Certified correlations of the spin-½ Heisenberg ladder with unequal legs, and with four-spin exchange

Each cell n ∈ ℤ has spins aₙ and bₙ of length ½ (ħ = 1), and

H = Σₙ [aₙ·aₙ₊₁ + 2 bₙ·bₙ₊₁ + 0.75 aₙ·bₙ − 2 (aₙ·aₙ₊₁)(bₙ·bₙ₊₁)].

Bound the mean of O = (aₙ·aₙ₊₁)(bₙ·bₙ₊₁), averaged over n, in every ground state, and then other correlations.

Bounds, including those on probabilities, are rounded outwards (lower ones down, upper ones up). Widths and probabilities come from the printed bounds.

The spectrum of O runs from −0.1875 to 0.5625. A matrix-product state of bond dimension χ = 48 has energy at most U = −1.9628 per cell. A ground state of H is a trial state for H + tΣₙO, so if that operator's energy is at least L(t), then t⟨O⟩ ≥ L(t) − U.

For t = 2, that operator is the sum of the translates of

K = 0.5 a₁·a₂ + 0.5 a₂·a₃ + b₁·b₂ + b₂·b₃ − 0.1 a₁·b₁ + 0.95 a₂·b₂ − 0.1 a₃·b₃.

The sectors of K begin at −1.6053 for total spin 0, −1.587 for 1, −1.083 for 2 and 0.9375 for 3. So ⟨O⟩ ≥ (−1.606 + 1.9628)/2 ≥ 0.178.

For t = −2, take

K = 0.5 a₁·a₂ + 0.5 a₂·a₃ + b₁·b₂ + b₂·b₃ − 0.2 a₁·b₁ + 1.15 a₂·b₂ − 0.2 a₃·b₃ − 2 (a₁·a₂)(b₁·b₂) − 2 (a₂·a₃)(b₂·b₃).

The sectors of K begin at −2.754 for total spin 0, −2.7734 for 1, −0.830 for 2 and 0.6875 for 3. So ⟨O⟩ ≤ (−2.774 + 1.9628)/(−2) ≤ 0.406.

Averaged over translations, any state's density matrix on the consecutive sites b₁, a₂, b₂, a₃, b₃, a₄, b₄, a₅, b₅, a₆ (written b₁…a₆) has equal marginals on its first and last eight spins. Minimizing the energy over all such matrices, at round values of t picked with hindsight from the optimization below, gives:

t | L(t) | ⟨O⟩
−10 | −5.082 | ≤ 0.312
−5 | −3.508 | ≤ 0.310
−2 | −2.590 | ≤ 0.314
1 | −1.737 | ≥ 0.225
2 | −1.495 | ≥ 0.233
5 | −1.294 | ≥ 0.133

With t optimized for each side, and shown rounded, the interval closes as follows. Each row rests on separate certificates, which are not printed. At infinite t, H drops out, which leaves a bound on O alone, such as an end of its spectrum. Widths are fractions of the operator's spectral range.

best cluster tried of each length, by L(0) | L(0) | best t (lower, upper) | ⟨O⟩ | width | time
a₁…b₂ | −3.404 | 3.36, −∞ | 0.126 to 0.5625 | 58% | 0.04 s
b₁…b₃ | −2.532 | 3.2, −∞ | 0.181 to 0.376 | 26% | 0.05 s
a₁…b₃ | −2.137 | 2.69, −22 | 0.182 to 0.349 | 22% | 0.06 s
a₁…a₄ | −2.135 | 2.739, −22 | 0.202 to 0.349 | 20% | 0.08 s
a₁…b₄ | −2.135 | 2.739, −22 | 0.202 to 0.349 | 20% | 0.1 s
b₁…b₅ | −2.026 | 1.895, −6.1 | 0.225 to 0.313 | 12% | 0.2 s
b₁…a₆ | −2.008 | 1.68, −4.2 | 0.235 to 0.309 | 9.9% | 0.9 s

Without any U, b₁…a₆ allows −0.171 to 0.325; with U = −1.062 (χ = 1), −0.035 to 0.325; with U = −1.497 (χ = 2), 0.073 to 0.325; with U = −1.919 (χ = 4), 0.212 to 0.317; with U = −1.9538 (χ = 8), 0.230 to 0.311.

The same method bounds other means. The last two columns, from the density matrix that gives L(0) and from the trial state, are uncertified.

operator | spectral range | proved on b₁…a₆ | width | at L(0) | trial state
aₙ·aₙ₊₁ | 1 | −0.456 to −0.359 | 9.7% | −0.419 | −0.390
bₙ·bₙ₊₁ | 1 | −0.456 to −0.359 | 9.7% | −0.419 | −0.390
aₙ·bₙ | 1 | −0.420 to −0.075 | 35% | −0.255 | −0.325
(aₙ·aₙ₊₁)(bₙ·bₙ₊₁) | 0.75 | 0.235 to 0.309 | 9.9% | 0.280 | 0.275
bₙ·aₙ₊₁ | 1 | 0.041 to 0.215 | 17% | 0.148 | 0.171
bₙ·aₙ₊₂ | 1 | −0.204 to 0.010 | 21% | −0.097 | −0.102
aₙ·aₙ₊₂ | 1 | 0.064 to 0.220 | 16% | 0.154 | 0.121
bₙ·bₙ₊₂ | 1 | 0.072 to 0.216 | 14% | 0.155 | 0.124
bₙ·aₙ₊₃ | 1 | −0.006 to 0.166 | 17% | 0.092 | 0.065

These averages over n have consequences. The spins aₙ and aₙ₊₁ are entangled for at least some n, as −0.359 < −0.25, the limit for separable states, and form a singlet with mean probability 60.9 to 70.6%. The spins bₙ and bₙ₊₁ are entangled for at least some n, as −0.359 < −0.25, and form a singlet with mean probability 60.9 to 70.6%. The signs of ⟨bₙ·aₙ₊₂⟩ and ⟨bₙ·aₙ₊₃⟩ stay open.